Bose–Bose mixture on the two-leg ladder at filling 1/2 + 1/2

Each site of the infinite two-leg ladder holds any number of bosons a and b, with n = n_a + n_b. A site has 2 leg bonds and 1 rung bond.
H = −Σ_leg K_ij − 2 Σ_rung K_ij + Σ u_i, with K_ij = a_i†a_j + b_i†b_j + h.c. and u = 2n_a(n_a − 1) + 2n_b(n_b − 1) + 2n_a n_b.
Bound e, the lowest energy per site at mean density ⟨n_a⟩ = 1/2 and ⟨n_b⟩ = 1/2.

Bounds and percentage ranges are rounded outwards (lower ends down, upper ends up). Gaps and other percentages come from the printed numbers.

Anderson's bound writes H as a sum of overlapping cluster Hamiltonians h, each at least its lowest level. A chemical potential handles the density: replacing u by v = u + 1.3n shifts e by 1.3. Each h conserves N = Σ n, so small N can be diagonalized (levels at or near the minimum are rounded down, to certified floors). For the tail of large N, h is bounded by a sum of one-site floors, since ±K_ij ≤ n_i + n_j, and minimizing over the composition gives u ≥ (3/2)n² − 2n. Of the coefficients of n_a and n_b, the lower is used for n.
A leg bond has h = −K₁₂ + ¼(v₁ + v₂). On |a, b⟩, |ab, 0⟩ (symmetrized) it is [0.65, −2; −2, 1.15]. For N = 0…4 the lowest levels, with their (N_a, N_b), are 0, −0.675 (1, 0), −1.1156 (1, 1), −1.107 (2, 1), −0.852 (2, 2). For whole n the floor is 0.375n² − 1.175n ≥ 0.7n − 2.25 on each end, so h ≥ 0.7N − 4.5, which is at least −1 from N = 5 on.
A rung bond has 2 times the h of a leg bond.
So e ≥ −1.3 − 1.1156 + 1/2 × (−2.2312) ≥ −3.532.

For the star of bonds around a site, let h be 0.61u + 0.91n_a + 0.93n_b at the centre, plus the mean of 0.18u + 0.67n_a + 0.68n_b − K over its 2 leg neighbours, plus 0.21u + 0.6n_a + 0.61n_b − K for its rung neighbour. For N = 0…7 the lowest levels, with their (N_a, N_b), are 0, −0.539 (1, 0), −0.866 (1, 1), −0.964 (2, 1), −0.9654 (2, 2), −0.818 (3, 2), −0.586 (3, 3), −0.217 (4, 3), and none is below 0.234 from there to N = 10. For whole n the floor is 0.915n² − 2.31n ≥ 0.6n − 2.16 on the centre, 0.135n² − 0.345n ≥ 0.6n − 1.62 on each of 2 tips and 0.315n² − 0.82n ≥ 0.6n − 1.58 on one tip, so h ≥ 0.6N − 6.98, which is at least −0.38 from N = 11 on. The stars add up to H with u replaced by u + 2.18n_a + 2.22n_b, so e ≥ −2.2 − 0.9654 ≥ −3.166.

Trial states bound e from above. The best Gutzwiller product of one-site states that was found has probabilities P(0), P(1), … ≈ 0.285, 0.472, 0.205, 0.035, 0.003, <0.001, … with |⟨a⟩| = 0.69 and |⟨b⟩| = 0.69. From its unrounded amplitudes, on-site energy 0.9245 and hopping −3.774 give e ≤ −2.849. Products of clusters of 2 sites, holding all the rung bonds, give −2.895. Matrix-product states of bond dimension 2, 4 and 8 give −2.930, −2.960 and −2.971.

In the table, a cluster's bonds first have equal weights within a class, each with its share of its ends. Then each u, n_a, n_b and bond gets its own weight. The chemical potential is optimized for every entry. Sectors up to the listed N (lower for a row's smaller clusters) are certified one by one, on symmetric states, which hold the lowest level by Perron–Frobenius. Gaps from the reweighted bounds to −2.971 are relative to T = 3.79, the size of the hopping energy in the matrix-product state.
clusters | sites | N ≤ | states in the largest sector | e ≥ (equal) | e ≥ (reweighted) | gap | seconds
bonds | 2, 2 | 18 | 50 | −3.532 | −3.532 | 15% | 1
pairs of adjacent bonds of one class + rung bonds | 3, 2 | 8 | 117 | −3.387 | −3.331 | 9.5% | 0.6
stars | 4 | 10 | 1640 | −3.170 | −3.166 | 5.1% | 2
4-rings | 4 | 10 | 784 | −3.174 | −3.174 | 5.4% | 1

Once averaged over the lattice's symmetries, a state has the same ⟨n⟩, ⟨u⟩ and ⟨K⟩ throughout each class, and reweighting exploits that. The optimum of the equally weighted stars has these uncertified averages:
part | averages | its best share of the class's u or K
α: 1 site of degree 3 | ⟨n⟩ = 1.00, ⟨u⟩ = 0.735 | 0.61
β: 2 sites of degree 1 | ⟨n⟩ = 1.00, ⟨u⟩ = 0.649 | 0.18
γ: 1 site of degree 1 | ⟨n⟩ = 1.01, ⟨u⟩ = 0.686 | 0.21
2 leg bonds α–β | ⟨K⟩ = 1.91 | 1.00
1 rung bond α–γ | ⟨K⟩ = 1.96 | 1.00
After reweighting, ⟨u⟩ = 0.706 on sites, ⟨K⟩ = 1.92 on leg bonds and ⟨K⟩ = 1.95 on rung bonds. Leaving the weights of n or of u unoptimized gives −3.167 or −3.170. With all weights free, also making equivalent sites agree on every P(n) up to n = 4 adds nothing visible. At the reweighted optimum (−3.166) the 4-site cluster has N = 4, and P(n) ≈ 0.256, 0.510, 0.211, 0.022, 0.001, <0.001, … on a site of degree 3, against 0.269, 0.494, 0.208, 0.028, 0.001, <0.001, … in the matrix-product state. Thus −3.166 ≤ e ≤ −2.971, and the Gutzwiller bound is too high by 3.2% to 8.4% of T.

With the hopping scaled by s, using reweighted stars:
s | e ≥ | Gutzwiller e ≤
1/4 | −0.421 | −0.250
1/2 | −1.273 | −1.029
3/4 | −2.206 | −1.918
5/4 | −4.139 | −3.801
3/2 | −5.120 | −4.765
2 | −7.094 | −6.715
As e is concave in s, the true hopping energy at s = 1 is at least (−7.094 + 2.971)/1 = −4.123 and at most (−2.971 + 0.421)/0.75 = −3.4.